Lower bounds from smaller clusters, for charges (+3, +3, −2, −2, −2) of masses (5, 5, 2, 1, 1) in a plane

Five point charges move in a continuous plane, with H = Σ pᵢ²/2mᵢ + Σᵢ<ⱼ qᵢqⱼ/rᵢⱼ and ħ = 1. Particles 1 to 5 have charges +3, +3, −2, −2, −2 and masses 5, 5, 2, 1, 1. E is the bottom of the spectrum, at zero total momentum, with identical particles symmetric in space. Labels such as 13 name groups of particles. Bound E by splitting H.

Bounds are rounded outwards (lower ones down, upper ones up). Gaps, and percentages of them, come from the printed numbers.

If H is split into pieces, E is at least the sum of their ground energies. An attraction −g/r with kinetic energy νk²/2, where the momentum k is conjugate to the separation, has the ground energy −2g²/ν. An isolated pair has ν = 1/mᵢ + 1/mⱼ:
attracting pairs | g | ν | energy alone
13, 23 | 6 | 0.7 | −720/7
14, 15, 24, 25 | 6 | 1.2 | −60

Drop the repulsions (12, 34, 35, 45) and divide each particle's kinetic energy equally among its attractions. Rounded down, the pairs get ν₁₃ = ν₂₃ = 0.3166; ν₁₄ = ν₁₅ = ν₂₄ = ν₂₅ = 17/30, so E ≥ −2[2 × 36/0.3166 + 4 × 36/(17/30)] ≥ −963.07. Better, particle 1 gives all to 13; 2 gives all to 23; 3 gives 0.5 to 13 and 0.5 to 23; 4 gives 0.5 to 14 and 0.5 to 24; 5 gives 0.5 to 15 and 0.5 to 25. Then ν₁₃ = ν₂₃ = 0.45; ν₁₄ = ν₁₅ = ν₂₄ = ν₂₅ = 0.5, and E ≥ −2[2 × 36/0.45 + 4 × 36/0.5] = −896.00.

At zero total momentum p₁ can be eliminated, and any combination Σcₙpₙ with cⱼ − cᵢ = 1 (and c₁ = 0) is conjugate to the separation of i and j. A semidefinite program picks
k₁₃ = 0.473p₂ + p₃ + 0.305p₄ + 0.305p₅, ν₁₃ = 0.511
k₁₄ = 0.245p₂ + 0.158p₃ + p₄ + 0.161p₅, ν₁₄ = 0.709
k₁₅ = 0.245p₂ + 0.158p₃ + 0.161p₄ + p₅, ν₁₅ = 0.709
k₂₃ = −0.473p₂ + 0.527p₃ − 0.168p₄ − 0.168p₅, ν₂₃ = 0.511
k₂₄ = −0.245p₂ − 0.087p₃ + 0.755p₄ − 0.085p₅, ν₂₄ = 0.709
k₂₅ = −0.245p₂ − 0.087p₃ − 0.085p₄ + 0.755p₅, ν₂₅ = 0.709
To three decimals, Σνk² is 0.399p₂² + 0.699p₃² + 1.199p₄² + 1.199p₅² + 0.399p₂·p₃ + 0.399p₂·p₄ + 0.399p₂·p₅ + 0.399p₃·p₄ + 0.399p₃·p₅ + 0.399p₄·p₅, and twice the kinetic energy is 0.4p₂² + 0.7p₃² + 1.2p₄² + 1.2p₅² + 0.4p₂·p₃ + 0.4p₂·p₄ + 0.4p₂·p₅ + 0.4p₃·p₄ + 0.4p₃·p₅ + 0.4p₄·p₅. Unrounded, the latter minus the former is positive semidefinite. So E ≥ −2[2 × 36/0.511 + 4 × 36/0.709] ≥ −688.01.

A triple can also keep part of a repulsion. Each takes a positive part of the kinetic form, which fixes its three ν (rounded here, with their shares of the isolated values; the rest of each is spent in triples that lack that pair). Its energy is at least inf (hφ)/φ for its Hamiltonian h and any φ > 0 (Barta). Here log φ is a polynomial of 255 terms in compactified distances, and Bernstein expansions verify the infimum. With optimized shares:
134 (and likewise 135, 234, 235): potential −1.29/r₁₃ − 1.86/r₁₄ + 2/r₃₄, with ν₁₃ = 0.1301 (19%), ν₁₄ = 0.2580 (22%), ν₃₄ = 0.0771 (5.1%). Its pair 14 alone would have −26.82, and the triple is above −27.300.
145 (and likewise 245): potential −1.56/r₁₄ − 1.56/r₁₅ + 2/r₄₅, with ν₁₄ = 0.2107 (18%), ν₁₅ = 0.2107 (18%), ν₄₅ = 0.1073 (5.4%). Its pair 14 alone would have −23.10, and the triple is above −23.443.
123: potential −3.42/r₁₃ − 3.42/r₂₃ + 4.68/r₁₂, with ν₁₃ = 0.3858 (55%), ν₂₃ = 0.3858 (55%), ν₁₂ = 0.0226 (5.7%). Its pair 13 alone would have −60.63, and the triple is above −63.204.
124 (and likewise 125): potential −2.58/r₁₄ − 2.58/r₂₄ + 2.16/r₁₂, with ν₁₄ = 0.5318 (44%), ν₂₄ = 0.5318 (44%), ν₁₂ = 0.0114 (2.9%). Its pair 14 alone would have −25.03, and the triple is above −37.111.
So E ≥ −4 × 27.300 − 2 × 23.443 − 63.204 − 2 × 37.111 ≥ −293.52.

From above, 300 correlated Gaussians give E ≤ −215.33, in ball arithmetic. Relative to that energy:
pieces | E ≥ | gap | seconds
pairs, equal shares | −963.07 | 347% | –
pairs, tuned shares | −896.00 | 316% | –
pairs, mixed momenta | −688.01 | 220% | 0.02
triples | −293.52 | 36% | 140
Thus −293.52 ≤ E ≤ −215.33, from the row for triples. Triples close 83% of the gap that pairs leave.

The rest is uncertified. The triples' own trial energies add up to −290.08, so up to about 4.4% of their gap comes from bounding them, and the rest from the splitting. With the repulsions dropped, the best triples would give about −647. In the Gaussian state the repulsion is 101 (12), 91.2 (34, 35) and 37.7 (45), or 49% of the pairs' gap of 472.68. Each triple's mean in that state exceeds its bound. The last column is the loss, relative to |E|, of the best splitting without that triple and its copies.
triple | mean | excess, over all copies | loss without it
134 (×4) | −17.252 | 40.192 | 34%
145 (×2) | −13.897 | 19.092 | 12%
123 | −57.345 | 5.859 | 23%
124 (×2) | −30.597 | 13.028 | 28%

The relaxations' optimal ⟨1/r⟩, beside the Gaussian state's:
pairs | coupling | pairs' optimum | triples' optimum | Gaussians
12 | +9 | dropped | 9.7 | 11.2
13, 23 | −6 | 47.0 | 25 | 24.1
14, 15, 24, 25 | −6 | 33.9 | 18 | 15.5
34, 35 | +4 | dropped | 6.4 | 11.4
45 | +4 | dropped | 5.5 | 9.43